Young-diagram inequalities for an SU(4) strip with two sites, one triangle and one square per cell

For each n ∈ ℤ, the sites aₙ and bₙ have four states (colours), P swaps two sites, and

H = Σₙ [P(aₙ, bₙ) − P(aₙ, bₙ₊₁) − P(bₙ, aₙ₊₁) + P(aₙ, aₙ₊₂)].

Bound the ground-state energy per cell, e, in exact rationals.

Bounds are rounded outwards (lower ones down, upper ones up), but a fraction's decimal after ≈ is rounded to the nearest. The gap and percentages come from the printed bounds.

Averaged over n, let x = ⟨P(aₙ, bₙ)⟩, y = ⟨P(aₙ, bₙ₊₁) + P(bₙ, aₙ₊₁)⟩/2 and z = ⟨P(aₙ, aₙ₊₂)⟩, so that e = x − 2y + z. A block here is two groups of sites, with one coupling inside each and one between them. The sum P(A) of all swaps in a group equals Σ(column − row) over the boxes of its Young diagram, which has at most four rows and is written by row lengths. The swaps across are P(A; B) = P(A ∪ B) − P(A) − P(B), and α⊗β → γ gives the diagrams of A, B and A ∪ B. A block's lowest level, averaged over its images under the lattice's symmetries, is a linear inequality on the means, and a linear program combines these.

Single bonds give x ≥ −1, y ≤ 1 and z ≥ −1, so e ≥ −1 − 2 − 1 = −4.

Blocks of three sites:
- −2P(a₁, a₃; b₂) + P(a₁, a₃) is least for [11]⊗[1] → [21], at −2(0 + 1) + (−1) = −3, tied with [2]⊗[1] → [3], so −4y + z ≥ −3 (the last optimum had −5).
Then e = x + (1/2)(−4y + z) + (1/2)z ≥ −1 − 3/2 − 1/2 = −3. An optimal point is x = −1, y = 1/2, z = −1. Such blocks of four, five or six gain nothing in x, y and z alone.

Bring in the uncoupled p = ⟨P(aₙ, bₙ₊₂) + P(bₙ, aₙ₊₂)⟩/2, which must cancel in the end:
- 2P(b₁, a₃; a₁) − P(b₁, a₃) is least for [11]⊗[1] → [111], at 2(−3 + 1) − (−1) = −3, tied with [2]⊗[1] → [21], so 2x + 2z − p ≥ −3.
- P(a₁, b₁, b₃, a₅; a₃) is least for [211]⊗[1] → [2111], at −5 + 2 = −3, so x + 2z + p ≥ −3.
Then e = (5/8)x + (1/8)(2x + 2z − p) + (1/8)(x + 2z + p) + (1/2)(−4y + z) ≥ −5/8 − 3/8 − 3/8 − 3/2 = −23/8 = −2.875. An optimal point is x = −1, y = 9/16, z = −3/4, p = −1/2.

Bring in the uncoupled q = ⟨P(aₙ, aₙ₊₄)⟩, which must cancel in the end:
- 3P(a₁, b₃, a₅; a₃) − P(a₁, b₃, a₅) is least for [111]⊗[1] → [1111], at 3(−6 + 3) − (−3) = −6, tied with [21]⊗[1] → [211] and [3]⊗[1] → [31], so 3x + 6z − 2p − q ≥ −6.
- 2P(b₁, b₃, a₅; a₁, a₃) − P(a₁, a₃) is least for [111]⊗[2] → [2111], at 2(−5 + 3 − 1) − 1 = −7, tied with [21]⊗[11] → [2111] and [21]⊗[2] → [221], so 4x + z + 4p + 2q ≥ −7.
Then e = (8/13)x + (1/13)(3x + 6z − 2p − q) + (1/26)(4x + z + 4p + 2q) + (1/2)(−4y + z) ≥ −8/13 − 6/13 − 7/26 − 3/2 = −37/13 ≈ −2.8462. An optimal point is x = −1, y = 15/26, z = −9/13, p = −5/13, q = −5/13.

All two-group blocks of up to six among nine consecutive sites (ordered a₁, b₁, a₂, …), with 13 unknowns, stay at −37/13. The uncoupled p and q were picked with hindsight, by trying subsets of the means in this program's certificate.

From above, take products of antisymmetrized blocks. A swap is −1 inside one, and between blocks its mean is the chance of equal colours. Periods of 1, 2, 3 and 4 cells were searched.
- Single sites, repeated every two cells: give colour 1 to a₁, b₂ and colour 2 to b₁, a₂. Then x = 0, y = 1 and z = 1, so e ≤ −1.
- Pairs, repeated every cell: antisymmetrize a₁b₁ in colours {1, 2}. Then x = −1, y = 1/2 and z = 1/2, so e ≤ −3/2 = −1.5.
- Up to four sites, repeated every four cells: antisymmetrize a₁b₁a₃b₃ in a singlet and a₂b₂a₄b₄ in a singlet. Then x = −1, y = 1/4 and z = (−2×1 + 2×1/4)/4 = −3/8, so e ≤ −15/8 = −1.875.

Numerically, weighted clusters of 8 sites certify e ≥ −2.739 (3 s), and a matrix-product state of bond dimension 32 certifies e ≤ −2.138 (8 s). The gap between the rational bounds −37/13 and −15/8 is 0.971, about 45% of |e| ≈ 2.138.

The matrix-product state has x = −0.754, y = 0.598, z = −0.188, p = 0.179 and q = 0.449 (uncertified).

With coupling J on the x and z bonds, e = Jx − 2y + Jz. Leaving out the uncoupled pairs, the inequalities above give:

J | optimal x, y, z | e ≥
0 to 1/2 | −1, 1, 1 | −2
1/2 to 4 | −1, 1/2, −1 | −1 − 2J